Cluster expansion of a lattice gas on the square lattice: how to share the energy among clusters

The infinite square lattice consists of the integer points (x, y), with metric R² = x² + y². Each site has an occupation n = 0 or 1, and H = Σ V nᵢnⱼ + Σ W nᵢnⱼnₖ + Σ Y nᵢnⱼnₖnₗ − Σ μ nᵢ, counting each pair once, with couplings labelled by symmetry class. W₁ acts on every image of the right triangle (0,0), (1,0), (0,1) (4 per site). W₂ acts on every image of the straight row (0,0), (1,0), (2,0) (2 per site). Y acts on every image of the square (0,0), (1,0), (0,1), (1,1) (1 per site).

class | R² | example | pairs per site
1 | 1 | (0,0) to (1,0) | 2

Bound the ground-state energy per site, E₀, for (V₁, W₁, W₂, Y, μ) = (−4, 1, 1, 1, 4), (12, 3, 1, 2, 70) and (12, −1, 1, 3, 51).

With spatial averages θ = ⟨n⟩, P = ⟨nᵢnⱼ⟩, T = ⟨nᵢnⱼnₖ⟩ and U = ⟨nᵢnⱼnₖnₗ⟩, the energy per site is E = 2V₁P₁ + 4W₁T₁ + 2W₂T₂ + YU − μθ. If a cluster's energy ε averages to E over its symmetry images, then E₀ ≥ min ε. Equal shares divide each coefficient by the number of such terms in the cluster. Optimized shares, from a linear program, move weight between terms that are congruent under the lattice's symmetries. Consistent marginals also allow differences of congruent products that are not in H, which average to zero too. Every bound is checked exactly on all states. The clusters need not be nested, and a site's letter also stands for its value.

sites | cluster | terms in θ, P₁, T₁, T₂, U | states up to symmetry
6 | a (0,0), b (1,0), c (2,0), d (0,1), e (1,1), f (2,1) | 6, 7, 8, 2, 2 | 24
9 | a (0,0), b (1,0), c (2,0), d (0,1), e (1,1), f (2,1), g (0,2), k (1,2), l (2,2) | 9, 12, 16, 6, 4 | 102
10 | a (−1,0), b (0,0), c (1,0), d (2,0), e (3,0), f (−1,1), g (0,1), k (1,1), l (2,1), m (3,1) | 10, 13, 16, 6, 4 | 288
13 | a (1,−1), b (0,0), c (1,0), d (2,0), e (−1,1), f (0,1), g (1,1), k (2,1), l (3,1), m (0,2), o (1,2), p (2,2), r (1,3) | 13, 16, 24, 10, 4 | 1236

The 6-site cluster can be checked by hand. The table below lists its states up to symmetry, with their sums of the terms in θ, P₁, T₁, T₂, U, and their energies.
For (−4, 1, 1, 1, 4), equal shares for (θ, P₁, T₁, T₂, U) are (−2/3, −8/7, 1/2, 1, 1/2), which gives ε₁ ≥ −124/21. Adding (17/84)(abd + ade + bcf + cef) − (17/84)(abe + bce + bde + bef), which averages to 0, gives ε₁′ ≥ −11/2.
For (12, 3, 1, 2, 70), equal shares are (−35/3, 24/7, 3/2, 1, 1), which gives ε₂ ≥ −853/21. Adding −(59/84)(ab + bc + de + ef) + (59/42)(ad + cf) + (31/28)(abd + ade + bcf + cef) − (31/28)(abe + bce + bde + bef), which averages to 0, gives ε₂′ ≥ −37.
For (12, −1, 1, 3, 51), equal shares are (−17/2, 24/7, −1/2, 1, 3/2), which gives ε₃ ≥ −403/14. Adding −(11/112)(ab + bc + de + ef) + (11/56)(ad + cf) + (103/112)(abd + ade + bcf + cef) − (103/112)(abe + bce + bde + bef), which averages to 0, gives ε₃′ ≥ −107/4.

abcdef | sums of its terms | 42ε₁ | 84ε₁′ | 42ε₂ | 84ε₂′ | 14ε₃ | 112ε₃′
000000 | 0, 0, 0, 0, 0 | 0 | 0 | 0 | 0 | 0 | 0
000001 | 1, 0, 0, 0, 0 | −28 | −56 | −490 | −980 | −119 | −952
000010 | 1, 0, 0, 0, 0 | −28 | −56 | −490 | −980 | −119 | −952
000011 | 2, 1, 0, 0, 0 | −104 | −208 | −836 | −1731 | −190 | −1531
000101 | 2, 0, 0, 0, 0 | −56 | −112 | −980 | −1960 | −238 | −1904
000111 | 3, 2, 0, 1, 0 | −138 | −276 | −1140 | −2398 | −247 | −1998
001001 | 2, 1, 0, 0, 0 | −104 | −208 | −836 | −1554 | −190 | −1498
001010 | 2, 0, 0, 0, 0 | −56 | −112 | −980 | −1960 | −238 | −1904
001011 | 3, 2, 1, 0, 0 | −159 | −301 | −1119 | −2086 | −268 | −2030
001100 | 2, 0, 0, 0, 0 | −56 | −112 | −980 | −1960 | −238 | −1904
001101 | 3, 1, 0, 0, 0 | −132 | −264 | −1326 | −2534 | −309 | −2450
001110 | 3, 1, 0, 0, 0 | −132 | −264 | −1326 | −2711 | −309 | −2483
001111 | 4, 3, 1, 1, 0 | −193 | −369 | −1423 | −2753 | −325 | −2497
010010 | 2, 1, 0, 0, 0 | −104 | −208 | −836 | −1672 | −190 | −1520
010011 | 3, 2, 1, 0, 0 | −159 | −335 | −1119 | −2390 | −268 | −2258
010101 | 3, 0, 0, 0, 0 | −84 | −168 | −1470 | −2940 | −357 | −2856
010111 | 4, 3, 2, 1, 0 | −172 | −378 | −1360 | −3024 | −332 | −2884
011011 | 4, 4, 4, 0, 1 | −199 | −398 | −1090 | −2180 | −291 | −2328
011101 | 4, 2, 1, 0, 0 | −187 | −357 | −1609 | −3066 | −387 | −2982
011110 | 4, 3, 2, 0, 0 | −214 | −462 | −1402 | −3108 | −346 | −2996
011111 | 5, 5, 5, 1, 1 | −212 | −441 | −1331 | −2814 | −355 | −2954
101101 | 4, 2, 0, 0, 0 | −208 | −416 | −1672 | −3108 | −380 | −2996
101111 | 5, 4, 2, 1, 0 | −248 | −462 | −1706 | −3108 | −403 | −2996
111111 | 6, 7, 8, 2, 2 | −210 | −420 | −1260 | −2520 | −364 | −2912

For (−4, 1, 1, 1, 4), take vacancies only where 2x − y ≡ 0 mod 5 (5-site √5×√5 cell). Its moments (θ, P₁, T₁, T₂, U) are (4/5, 3/5, 2/5, 2/5, 1/5), so E₀ ≤ −27/5. The table gives a lowest state of each cluster under equal shares, and its lower bounds. Gaps, in brackets, are relative to the ordering energy (a uniformly random configuration’s energy minus this one’s), −51/16 + 27/5 = 177/80. Consistent marginals gain nothing over optimized shares on these clusters.

sites | lowest state | equal | optimized
6 | 101111 | −124/21 (23%) | −11/2 (4.5%)
9 | 111101111 | −59/9 (52%) | −27/5
10 | 1011111101 | −1139/195 (20%) | −11/2 (4.5%)
13 | 1111110111111 | −448/65 (67%) | −27/5

So E₀ = −27/5. On 6 sites equal shares pick 101111, which, averaged over the cluster's symmetries, gives ⟨abe⟩ = 0 but ⟨abd⟩ = 1/2, although these are congruent.

For (12, 3, 1, 2, 70), take vacancies only where 2x + y ≡ 0 mod 4 (4-site cell). Its moments are (3/4, 1/2, 1/4, 3/8, 0), so E₀ ≤ −147/4. Gaps, in brackets, are relative to the ordering energy, −217/8 + 147/4 = 77/8. Consistent marginals gain nothing over optimized shares on these clusters.

sites | lowest state | equal | optimized
6 | 101111 | −853/21 (40%) | −37 (2.6%)
9 | 111101111 | −377/9 (53%) | −147/4
10 | 1010111011 | −1043/26 (35%) | −37 (2.6%)
13 | 1101101011011 | −630/13 (122%) | −147/4

So E₀ = −147/4.

For (12, −1, 1, 3, 51), take vacancies only where x − y ≡ 0 mod 3 (3-site cell). Its moments are (2/3, 1/3, 1/6, 0, 0), so E₀ ≤ −80/3. Gaps, in brackets, are relative to the ordering energy, −313/16 + 80/3 = 341/48. Consistent marginals gain nothing over optimized shares on these clusters.

sites | lowest state | equal | optimized
6 | 101111 | −403/14 (30%) | −107/4 (1.2%)
9 | 111101111 | −29 (33%) | −80/3
10 | 1010111011 | −1873/65 (30%) | −107/4 (1.2%)
13 | 1101101011011 | −459/13 (122%) | −80/3

So E₀ = −80/3.

The linear programs for the two largest clusters took 0.2 s on 10 sites and 0.8 s on 13 sites.